The vertical singlet–triplet gap of propynal, by partitioning

Propynal, C₃H₂O, has the SMILES C#CC=O, whose order numbers its heavy atoms. It is held planar, with these (y, z) in Å: C1 (0.40, −1.49), C2 (0.11, −0.32), C3 (−0.29, 1.08), O4 (0.49, 2.01), H on C1 (0.68, −2.52), H on C3 (−1.39, 1.24). Ĥ is the Coulomb Hamiltonian of 20 electrons (8 more are frozen) in 12 orbitals: 5a′² 6a′² 7a′² 8a′² 9a′² 10a′² 1a″² 11a′² 12a′² 2a″² of Hartree–Fock (RHF) in cc-pVDZ, and the lowest 2 of the 8 virtual combinations closest to the STO-3G space. Its rounded integrals define a finite-basis problem, not the continuum one. Energies are in mEh, with totals counted from E(RHF) = −189.555 Eh. The Fock levels are 5a′ −1412 (66% on O4), 6a′ −1070 (44% on C2), 7a′ −915 (34% on C3), 8a′ −754 (34% on C1), 9a′ −709 (28% on C3), 10a′ −663 (72% on O4), 1a″ −557 (50% on O4), 11a′ −460 (74% on O4), 12a′ −429 (51% on C1), 2a″ −422, 3a″ 165 (40% on C3) and 13a′ 302. Percentages are uncertified weights of orbitals on atoms and, below, of vectors in excitations i → a of the RHF determinant (only the largest are listed). The active orbitals are then relaxed to minimize the mean energy of the two states below (CASSCF), and keep their names.

Bound G = E(triplet) − E(singlet) between the lowest states of each spin in these orbitals (labels in Cs), from growing sets of perturbatively selected configurations. Bounds are rounded outwards. Widths are taken from the printed bounds; other table entries, intermediate steps and diagnostics use unrounded values.

As an exception, the bounds on G come from the printed bounds on the two energies. The Ritz bound U is rounded up.

Each set starts from the heaviest configuration in its spin's lowest state, as found by an untimed diagonalization. The kept configurations give a Ritz bound U, with residual r. Replacing Ĥ's block among the others by anything smaller gives a lower bound, as a small Schur complement. Two choices are a flat floor q, and a scaled diagonal U + κ(D − U), with D each configuration's mean energy. The best q and κ are found from that whole block, and proved by Cholesky factorizations. For small r, the scaled bound is usually about U − e₂/κ, where e₂ = Σr²/(D − U) is the second-order correction.

The singlet (924 ¹A′ states) starts from RHF's occupations. Its largest second-order terms are 23.0 (12a′² → 13a′²), 22.5 (1a″² → 3a″²) and 7.04 (12a′ 2a″ → 3a″ 13a′). With a residual norm of 247.22 and q = 253, the flat bound is 132.73 − √(120.27² + 247.22²) ≈ −142.2.
kept | ms | U | ‖r‖ | q | flat bound | e₂ | κ | scaled bound | state that limits κ
1 | 360 | 12.5 | 247 | 253 | −142.2 | 77.3 | 0.47 | −109.4 | 42% 2a″ → 3a″
5 | 380 | −34.1 | 144 | 267 | −92.1 | 22.1 | 0.53 | −72.3 | 28% 2a″ → 3a″
21 | 310 | −53.0 | 95.9 | 357 | −75.7 | 6.24 | 0.54 | −64.9 | 35% 11a′² → 3a″²
68 | 300 | −58.3 | 39.1 | 384 | −62.1 | 0.830 | 0.60 | −59.8 | 38% 11a′² 2a″ → 3a″ 13a′²
179 | 330 | −59.05 | 17.5 | 386 | −59.84 | 0.146 | 0.63 | −59.31 | 35% 11a′ 12a′ → 3a″²
416 | 590 | −59.188 | 5.86 | 432 | −59.279 | 0.0135 | 0.68 | −59.211 | 18% 8a′ 10a′ 11a′² → 3a″² 13a′²
With 179 kept, the scaled bound is 0.11 under the uncertified −59.201, and the flat one 0.64. Plain U − e₂ is no bound: with 5 kept it gives −56.2, above that −59.201.

The triplet (1053 ³A″ states) starts from 11a′ → 3a″. Its largest second-order terms are 22.9 (11a′ 12a′² → 3a″ 13a′²), 8.42 (9a′ → 3a″) and 6.81 (9a′ 1a″ → 3a″²). With a residual norm of 216.11 and q = 227, the flat bound is 180.55 − √(46.45² + 216.11²) > −40.6.
kept | ms | U | ‖r‖ | q | flat bound | e₂ | κ | scaled bound | state that limits κ
1 | 570 | 134.1 | 216 | 227 | −40.6 | 68.1 | 0.36 | 11.9 | 47% 12a′ → 3a″
8 | 530 | 89.2 | 134 | 228 | 5.1 | 19.9 | 0.46 | 49.0 | 43% 12a′ → 3a″
23 | 640 | 77.5 | 102 | 229 | 14.2 | 8.40 | 0.50 | 60.3 | 63% 2a″ → 13a′
77 | 460 | 71.5 | 55.1 | 229 | 48.7 | 2.13 | 0.50 | 66.9 | 61% 2a″ → 13a′
201 | 420 | 69.73 | 27.5 | 385 | 66.86 | 0.421 | 0.56 | 68.93 | 37% 1a″ 2a″ → 3a″ 13a′
476 | 830 | 69.356 | 9.80 | 532 | 69.120 | 0.0477 | 0.65 | 69.277 | 26% 10a′ 1a″ 2a″ → 3a″ 13a′²
With 201 kept, the scaled bound is 0.38 under the uncertified 69.309, and the flat one 2.4. Ignoring the signs outside the kept 201, as Gershgorin's discs do, would cut κ from 0.56 to −0.30.

Factorizations show that no other symmetry of either spin in this space falls below its bound. Row by row, with the better lower bound, G lies in [−0.6, 243.5], [83.1, 161.5], [113.3, 142.4], [125.2, 131.3], [127.98, 129.04] and [128.465, 128.567]. The last is [3.4957, 3.4985] eV, with a width of 0.079% of the uncertified |G| = 128.5 mEh. In this space the singlet is lower, as row 2 is the first to show.

Varying C1–C2 (moving its two sides rigidly), with new orbitals and about 45% kept:
C1–C2 | singlet | energy | triplet | energy | G
1.10 Å | ¹A′, 92% RHF's occupations | [−31.612, −31.586] | ³A″, 85% 11a′ → 3a″ | [98.943, 99.037] | [130.529, 130.649]
1.21 Å | ¹A′, 91% RHF's occupations | [−59.211, −59.188] | ³A″, 89% 11a′ → 3a″ | [69.277, 69.356] | [128.465, 128.567]
1.40 Å | ¹A′, 89% RHF's occupations | [−19.806, −19.794] | ³A′, 73% 2a″ → 3a″ | [107.757, 107.764] | [127.551, 127.570]
1.60 Å | ¹A′, 72% RHF's occupations | [77.436, 77.446] | ³A′, 52% 2a″ → 3a″ | [153.487, 153.494] | [76.041, 76.058]

So G falls at each step from 1.10 Å to 1.60 Å.